Stability against breakup of charges (−2, −4, +3, +3) of masses (2, 2, 1, 1)

Four point charges move in continuous three-dimensional space, with H = Σ pᵢ²/2mᵢ + Σᵢ<ⱼ qᵢqⱼ/rᵢⱼ and ħ = 1. Particles 1 to 4 have charges −2, −4, +3, +3 and masses 2, 2, 1, 1. E is the bottom of the spectrum, at zero total momentum, with identical particles symmetric in space. Labels such as 13 name groups of particles. Is there a bound state, and by how much?

All bounds are rounded outwards (lower ones down, upper ones up). Percentages come from the printed numbers and, except the first trial function's, are rounded down.

By the HVZ theorem the continuum starts at the lowest breakup into two fragments. A trial energy proves binding only against lower bounds on those. A fragment with no attraction counts as 0, and a pair with attraction −g/r and ν = 1/mᵢ + 1/mⱼ has −g²/(2ν). Triples are bounded below by a verified local energy (Barta) or by their pairs. Upper bounds come from Gaussians or from their own breakups. Rounded outwards:
13, 14: g = 6, ν = 1.5, energy −12
23, 24: g = 12, ν = 1.5, energy −48
123, 124: [−48.088, −48.000], not shown to be below its pair 23
134: [−12.019, −12.000], not shown to be below its pair 13
234: [−58.908, −58.753], at least 22% below its pair 23

The breakups, up to symmetry, are:
fragments | their charges | energy
13 + 24 | +1, −1 | −60
234 + 1 | +2, −2 | [−58.908, −58.753]
123 + 4 | −3, +3 | [−48.088, −48.000]
134 + 2 | +4, −4 | [−12.019, −12.000]
12 + 34 | −6, +6 | 0
The lowest is 13 + 24. If the lowest breakup has oppositely charged fragments, their 1/r tail binds them. Here every breakup is of that type. So the system is bound whatever a trial function gives.

A first trial function is exp(−Σ aᵢⱼrᵢⱼ²), with a₁₃ = a₁₄ = 1.4, a₂₃ = a₂₄ = 9.6 and the rest zero. Its kinetic energy is (3/2)Σaν ≈ (3/2)(2 × 1.4 × 1.5 + 2 × 9.6 × 1.5) ≈ 49.5. Each ⟨1/r⟩ is √(8/(πΩ)), where Ω is the pair's resistance in a network of conductances aᵢⱼ: Ω₁₂ = 0.4092, Ω₁₃ = Ω₁₄ = 0.4026, Ω₂₃ = Ω₂₄ = 0.09754, Ω₃₄ = 0.1818. The potential energy is 8 × 2.495 − 12 × 2.515 − 24 × 5.110 + 9 × 3.743 ≈ −99.2. The total, about −49.7, is 17% short of −60.000.

Sums of such Gaussians, symmetrized and with every aᵢⱼ locally optimized as a random search adds terms, under a growing cap on their widths, give in ball arithmetic the upper bounds U. Margins are relative, and rounded down.
Gaussians | U | margin below −60.000 | seconds
1 | −56.7 | −5.50% | 0.02
3 | −63.6 | 6.00% | 0.07
8 | −66.0 | 10.0% | 0.3
20 | −66.874 | 11.4% | 0.9
60 | −67.014 | 11.6% | 2.6
200 | −67.024 | 11.7% | 12

U first passes −60.000 with three Gaussians. The system is bound, by at least 7.02. A separate splitting of H into triples gives E ≥ −72.29, so the binding energy is at most 12.3.

In the last trial state (⟨1/r⟩ is rounded so as to raise the energy, and ⟨r⟩ is uncertified):
pairs | qᵢqⱼ | ⟨1/r⟩ | ⟨r⟩ | ⟨r⟩ of the pair alone
12 | +8 | 2.7348 | 0.463 | –
13, 14 | −6 | 3.2347 | 0.441 | 0.375
23, 24 | −12 | 6.1337 | 0.268 | 0.188
34 | +9 | 3.3445 | 0.394 | –